Lowest level of a polyomino of 15 squares with repulsive walls

A B · · ·
C D E F G
H I J K L
M N O · ·

In the union of these 15 unit squares, a particle has the energy ∫|∇ψ|² + ∮αψ², so that ∂ψ/∂n + αψ = 0 on the boundary. Here α = 0.5 on every wall. Bound the lowest eigenvalue λ, in the continuum. How does λ respond to a change of one wall?

Bounds are rounded outwards (lower ones down, upper ones up). Gaps come from the printed bounds.

A constant ψ gives λ ≤ (0.5×18)/15 = 3/5. Along a straight run of squares, the energy per unit probability is at least the lowest level of an interval with the same length and end coefficients.

direction | runs | length | α at the ends | level ≥
along x | AB | 2 | 0.5, 0.5 | 0.4267
along x | CDEFG, HIJKL | 5 | 0.5, 0.5 | 0.1386
along x | MNO | 3 | 0.5, 0.5 | 0.2644
along y | ACHM, BDIN | 4 | 0.5, 0.5 | 0.1850
along y | EJO | 3 | 0.5, 0.5 | 0.2644
along y | FK, GL | 2 | 0.5, 0.5 | 0.4267

No square's two runs are cheaper than C's, so slicing gives λ ≥ 0.3236.

From above, try a piecewise bilinear ψ with these corner values:

 9 11  9  ·  ·  ·
12 16 15 14 11  7
14 19 20 18 14  9
13 18 19 15 11  7
10 13 14 10  ·  ·

Summed over A to O, ∫|∇ψ|² = (154 + 196 + 160 + 100 + 136 + 148 + 160 + 156 + 12 + 82 + 150 + 160 + 196 + 156 + 246)/6 = 1106/3 and ∫ψ² = (5260 + 5950 + 8452 + 11074 + 10168 + 7384 + 3862 + 9294 + 13002 + 11704 + 7644 + 3862 + 6658 + 9294 + 7692)/36 = 30325/9. The integral of ψ² is 7180/3 where α = 0.5. So λ ≤ 14088/30325 ≤ 0.4646.

Hersch's method gives each shared edge its own number p, and adds p∫ψ² over that edge to the energy on one side and −p∫ψ² on the other, which changes nothing in total. Each square then separates into intervals with these Robin coefficients at their ends (α at walls), and λ is at least the lowest square's level. The table gives each interval's two coefficients and its ground state, with rounded constants and coordinates measured within the square, and adds up the exact levels, each rounded down.

square | x ends: ground state | y ends: ground state | level ≥
A | (0.5, −0.079): cos(0.578x − 0.71) | (−0.248, 0.5): cos(0.344y + 0.63) | 0.3336 + 0.1180 = 0.4516
B | (0.079, 0.5): cos(0.718x − 0.11) | (−0.378, 0.5): sinh(0.254(1−y) + 0.56) | 0.5154 − 0.0644 = 0.4510
C | (0.5, −0.122): cos(0.530x − 0.76) | (−0.053, 0.248): cos(0.413y + 0.13) | 0.2809 + 0.1706 = 0.4515
D | (0.122, 0.072): cos(0.436x − 0.27) | (−0.065, 0.378): cos(0.511y + 0.13) | 0.1903 + 0.2607 = 0.4510
E | (−0.072, 0.183): cos(0.307x + 0.23) | (−0.059, 0.5): cos(0.598y + 0.098) | 0.0943 + 0.3576 = 0.4519
F | (−0.183, 0.312): cos(0.263x + 0.61) | (−0.038, 0.5): cos(0.618y + 0.061) | 0.0689 + 0.3825 = 0.4514
G | (−0.312, 0.5): sin(0.174(1−x) + 0.33) | (−0.005, 0.5): cos(0.649y + 0.0077) | 0.0301 + 0.4210 = 0.4511
H | (0.5, −0.158): cos(0.485x − 0.80) | (0.17, 0.053): cos(0.464y − 0.35) | 0.2356 + 0.2157 = 0.4513
I | (0.158, 0.065): cos(0.466x − 0.33) | (0.177, 0.065): cos(0.484y − 0.35) | 0.2169 + 0.2343 = 0.4512
J | (−0.065, 0.257): cos(0.406x + 0.16) | (0.243, 0.059): cos(0.536y − 0.43) | 0.1646 + 0.2868 = 0.4514
K | (−0.257, 0.32): sinh(0.137(1−x) + 0.46) | (0.5, 0.038): cos(0.686y − 0.63) | −0.0189 + 0.4699 = 0.4510
L | (−0.32, 0.5): sin(0.137(1−x) + 0.27) | (0.5, 0.005): cos(0.658y − 0.65) | 0.0188 + 0.4325 = 0.4513
M | (0.5, −0.161): cos(0.482x − 0.80) | (0.5, −0.17): cos(0.469y − 0.82) | 0.2318 + 0.2203 = 0.4521
N | (0.161, 0.085): cos(0.490x − 0.32) | (0.5, −0.177): cos(0.460y − 0.83) | 0.2397 + 0.2114 = 0.4511
O | (−0.085, 0.5): cos(0.571x + 0.15) | (0.5, −0.243): cos(0.353y − 0.96) | 0.3263 + 0.1247 = 0.4510

Hence λ ≥ 0.4510, set by B, D, K and O. Subdividing tightens this. Each row below uses the optimal p on its grid for the lower bound, and Rayleigh–Ritz with piecewise biquadratic functions for the upper one. Graded parts grow as 1:3:5:… from both ends.

parts per side | numbers p | functions | lower | upper | gap/upper | time
1 | 21 | 79 | 0.45139 | 0.45232 | 0.21% | 7 ms
2 equal | 102 | 277 | 0.45193 | 0.45226 | 0.073% | 20 ms
4 graded | 444 | 1033 | 0.452128 | 0.452228 | 0.022% | 50 ms
8 graded | 1848 | 3985 | 0.452197 | 0.452224 | 0.0060% | 0.3 s
16 graded | 7536 | 15649 | 0.4522164 | 0.4522232 | 0.0015% | 0.8 s

With a single wall changed, the same two methods give these enclosures of λ, for seven of the eight walls.

wall | α | lower | upper
top of AB | 0.5 → 0 | 0.3988 | 0.3989
bottom of MNO | 0.5 → 0 | 0.3443 | 0.3445
top of EFG | 0.5 → 0 | 0.3526 | 0.3528
left of ACHM | 0.5 → 0 | 0.3103 | 0.3104
right of O | 0.5 → 0 | 0.4218 | 0.4219
bottom of KL | 0.5 → 0 | 0.3956 | 0.3957
right of B | 0.5 → 0 | 0.4252 | 0.4253